Vibrational levels v = 0 to 7 of ⁸¹Br¹⁹F

The ¹Σ⁺ state of ⁸¹Br¹⁹F, not rotating, is modelled in cm⁻¹ on the whole line by

H = −3.955 d²/dx² + V, V = 28030y² + 400y³ − 300y⁴ − 1600y⁵ + 1400y⁶, y = 1 − e⁻ˣ < 1.

Here x = 1.9(r − 1.768) for a bond length r in Å, and the reduced mass 15.386 u gives the kinetic coefficient K = 3.955. V was fitted to CCSD(T)/def2-TZVPP energies from 1.57 to 2.10 Å (rms error 1 cm⁻¹ about its unrounded minimum) and made to keep a single well outside that range; the rounded numbers define H.

Enclose the eigenvalues E₀ < … < E₇. Could a single Morse curve have these 8 levels? All claims are about this model, not about experiment.

Bounds, including derived ones and any figure marked "at least", are rounded outwards (lower ones down, upper ones up). Unless stated otherwise, widths and differences come from the printed numbers.

A lower bound on E₇ from a trial function needs one on E₈ first. The Morse curve M = 27900y² − 1 lies under V, since V − M ≈ 1 + 130y² + 400y³ − 300y⁴ − 1600y⁵ + 1400y⁶ is never negative for y ≤ 1 (Sturm's theorem). Its levels, 664.3629(v + ½) − 3.955(v + ½)² − 1, are lower bounds by the min–max principle: E₀ ≥ 330.1, E₁ ≥ 986.6, E₂ ≥ 1635.1, E₃ ≥ 2275.8, E₄ ≥ 2908.5, E₅ ≥ 3533.3, E₆ ≥ 4150.2, E₇ ≥ 4759.2 and E₈ ≥ 5360.3.

As trial functions take φ_v = exp(−(83.71 − v)x − 84.18e⁻ˣ) L_v^(167.42 − 2v)(168.36e⁻ˣ), with L a Laguerre polynomial. They are the eigenfunctions of a Morse curve close to 28026(y + 0.000356)², and their mean energies ε and variances σ² are rational. Kato's inequalities, ε − σ²/(β − ε) ≤ E_v ≤ ε + σ²/(ε − α) for E_(v−1) ≤ α < ε < β ≤ E_(v+1), pass each level's best bound so far to its neighbour. Going down, the first step is 4772.73075 − 3.112/(5360.3 − 4772.73075) for E₇. Going up from E₀ ≤ 331.9556, the first step is 990.00223 + 2.271/658.04663 for E₁.

v | ε | σ² | lower | upper
0 | 331.95556 | 1.229 | 331.9536 | 331.9556
1 | 990.00223 | 2.271 | 989.9987 | 990.0057
2 | 1640.17394 | 1.756 | 1640.1712 | 1640.1767
3 | 2282.46547 | 1.272 | 2282.4634 | 2282.4675
4 | 2916.87173 | 1.261 | 2916.8697 | 2916.8738
5 | 3543.38782 | 1.618 | 3543.3852 | 3543.3905
6 | 4162.00901 | 2.185 | 4162.0054 | 4162.0126
7 | 4772.73075 | 3.112 | 4772.7254 | 4772.7359

Lehmann's method uses all functions at once: if (H − λ)(H − 5360.3) is negative on a j-dimensional space, at least j levels lie between λ and 5360.3, and as at most 8 lie below that, E_(8−j) > λ. Take exp(−(76.71 + k)x − 84.18e⁻ˣ) for k = 0, …, N − 1, which span φ₀ to φ₇ at N = 8. With Ritz values from above, the widths for some of the levels, in parts per million of the fundamental (658.0 cm⁻¹), are as follows. The first row is the table above, and the others are taken before rounding. Only the first row's time includes optimizing the exponents.

functions | E₀ | E₁ | E₃ | E₅ | E₆ | E₇ | time
one each | 3.0 | 11 | 6.2 | 8.1 | 11 | 16 | 800 ms
N = 8 | <0.001 | 0.0016 | 0.048 | 0.88 | 1.8 | 6.1 | 8 ms
N = 12 | <0.001 | <0.001 | <0.001 | 0.0027 | 0.085 | 3.2 | 10 ms
N = 16 | <0.001 | <0.001 | <0.001 | <0.001 | <0.001 | <0.001 | 20 ms

For v = 1, 2 and 3, ε is provably below E_v (by up to 0.00048), so the mean alone would have been a false upper bound. The best of these enclosures for ⁸¹Br¹⁹F, rounded outwards, are:

v | E_v | E_v − 2E_(v−1) + E_(v−2)
0 | [331.95383, 331.95384] | –
1 | [990.00246, 990.00247] | –
2 | [1640.17442, 1640.17443] | [−7.87669, −7.87665]
3 | [2282.46559, 2282.46560] | [−7.88081, −7.88077]
4 | [2916.87152, 2916.87153] | [−7.88526, −7.88522]
5 | [3543.38757, 3543.38758] | [−7.88990, −7.88986]
6 | [4162.00890, 4162.00891] | [−7.89474, −7.89470]
7 | [4772.73059, 4772.73060] | [−7.89966, −7.89962]

A Morse spectrum has equal second differences, so these levels are not one. Extrapolating it from the lowest three gives 21E₂ − 35E₁ + 15E₀ for v = 7. That lies in [4772.88382, 4772.88453], and is too high by at least 0.15 cm⁻¹.

Gaps and ratios use the printed bounds unless stated. Intermediate decimals and uncertified values are each rounded from full precision.